Spectral gap of a quantum graph with 13 vertices and 13 wires

The wires are DE, GI, IJ, JK of length 1; DG, GH, IL, LM of length 2; AB, AC, AD, DF, JL of length 3. The Hamiltonian is −d²/dx², with ψ continuous and outgoing slopes that add up to zero at each vertex, so λ₁ = 0. Bound the gap λ₂. Which wire's length matters most?

Bounds are rounded outwards (lower ones down, upper ones up). Percentages and ratios come from the printed bounds.

Cutting AB, AC, AD, DE, DF, DG, GH, GI, JK or LM disconnects the graph, so rearrangement compares it only with an interval of the same length 27 (Nicaise): λ₂ ≥ π²/729 ≥ 0.0135.

From above, take ψ linear on each wire, with A = 8, B = 9, C = 9, D = 2, E = 2, F = 2, G = −3, H = −3, I = −5, J = −6, K = −6, L = −7, M = −7.

wire | ℓ | ∫ψ′² | ∫ψ | ∫ψ²
AB | 3 | 1/3 | 51/2 | 217
AC | 3 | 1/3 | 51/2 | 217
AD | 3 | 12 | 15 | 84
DE | 1 | 0 | 2 | 4
DF | 3 | 0 | 6 | 12
DG | 2 | 25/2 | −1 | 14/3
GH | 2 | 0 | −6 | 18
GI | 1 | 4 | −4 | 49/3
IJ | 1 | 1 | −11/2 | 91/3
IL | 2 | 2 | −12 | 218/3
JK | 1 | 0 | −6 | 36
JL | 3 | 1/3 | −39/2 | 127
LM | 2 | 0 | −14 | 98
all | 27 | 65/2 | 6 | 937

With its mean removed, λ₂ ≤ (65/2)/(937 − 6²/27) = 195/5614 ≤ 0.03474.

On all such functions, ∫ψ′² − 0.033∫ψ² has the diagonal (0.901, 0.3003, 0.3003, 2.068, 0.989, 0.3003, 1.945, 0.478, 2.456, 2.278, 0.989, 1.256, 0.478) and the off-diagonals −1.0055 for ℓ = 1, −0.511 for ℓ = 2 and −0.3498 for ℓ = 3. Of its pivots 0.901, 0.165, 0.052, 0.645, −0.579, 0.625, 2.28, 0.363, 1.87, 1.74, 0.407, 0.573, 0.022, one is negative, so these functions' gap exceeds 0.033. The rest of a general ψ vanishes at the vertices, adds its energy without a cross term, and costs at least π²/9. By Cauchy–Schwarz, 1/λ₂ ≤ 1/0.033 + 9/π², so λ₂ ≥ 0.03203. Dividing the wires into equal elements, the same two arguments give:

length | nodes | lower | upper | width/upper | time
1 | 27 | 0.03364 | 0.03376 | 0.36% | 3 ms
1/2 | 54 | 0.033660 | 0.033689 | 0.086% | 5 ms
1/4 | 108 | 0.0336638 | 0.0336711 | 0.022% | 10 ms
1/8 | 216 | 0.0336648 | 0.0336667 | 0.0056% | 40 ms

On a wire of length ℓ, a solution of energy k² is fixed by its end values, which allows an exact count. The number of levels below k² is Σ⌊kℓ/π⌋ plus the number of negative Gaussian pivots of the vertex matrix with diagonal Σ cot kℓ and off-diagonals −1/sin kℓ.

Here every kℓ is below π, so only the pivots count.

k | pivots, A to M | count
0.18348 | 4.89, 0.882, 0.248, 2.16, −8.53, 2.70, 12.0, 1.95, 10.0, 9.41, 2.20, 2.99, 2.1×10⁻⁵ | 1
0.18349 | 4.89, 0.882, 0.248, 2.15, −8.56, 2.70, 12.0, 1.95, 10.0, 9.41, 2.20, 2.99, −0.00033 | 2

The count alone gives 0.0336649 ≤ λ₂ ≤ 0.0336686, and its lower bound is 2.5 times the first one. The elements' best upper bound is sharper, so in all 0.0336649 ≤ λ₂ ≤ 0.0336667.

Shortening a wire cannot lower λ₂. Here each in turn loses a length of 1/2.

wire | trial ψ at its vertices | new λ₂ ≥ | new λ₂ ≤ | change of midpoint
AD | 8, 2 | 0.036312 | 0.036313 | +7.9%
DG | 2, −3 | 0.036980 | 0.036981 | +9.8%
GI | −3, −5 | 0.036323 | 0.036324 | +7.9%
IL | −5, −7 | 0.034739 | 0.034740 | +3.2%
AB | 8, 9 | 0.035078 | 0.035079 | +4.2%
AC | 8, 9 | 0.035078 | 0.035079 | +4.2%
IJ | −5, −6 | 0.034708 | 0.034709 | +3.1%
JL | −6, −7 | 0.034541 | 0.034542 | +2.6%
DE | 2, 2 | 0.033710 | 0.033711 | +0.13%
DF | 2, 2 | 0.033723 | 0.033724 | +0.17%
GH | −3, −3 | 0.033873 | 0.033874 | +0.62%
JK | −6, −6 | 0.034373 | 0.034374 | +2.1%
LM | −7, −7 | 0.034639 | 0.034641 | +2.9%

Among these, the largest rise is 9.8%, for DG.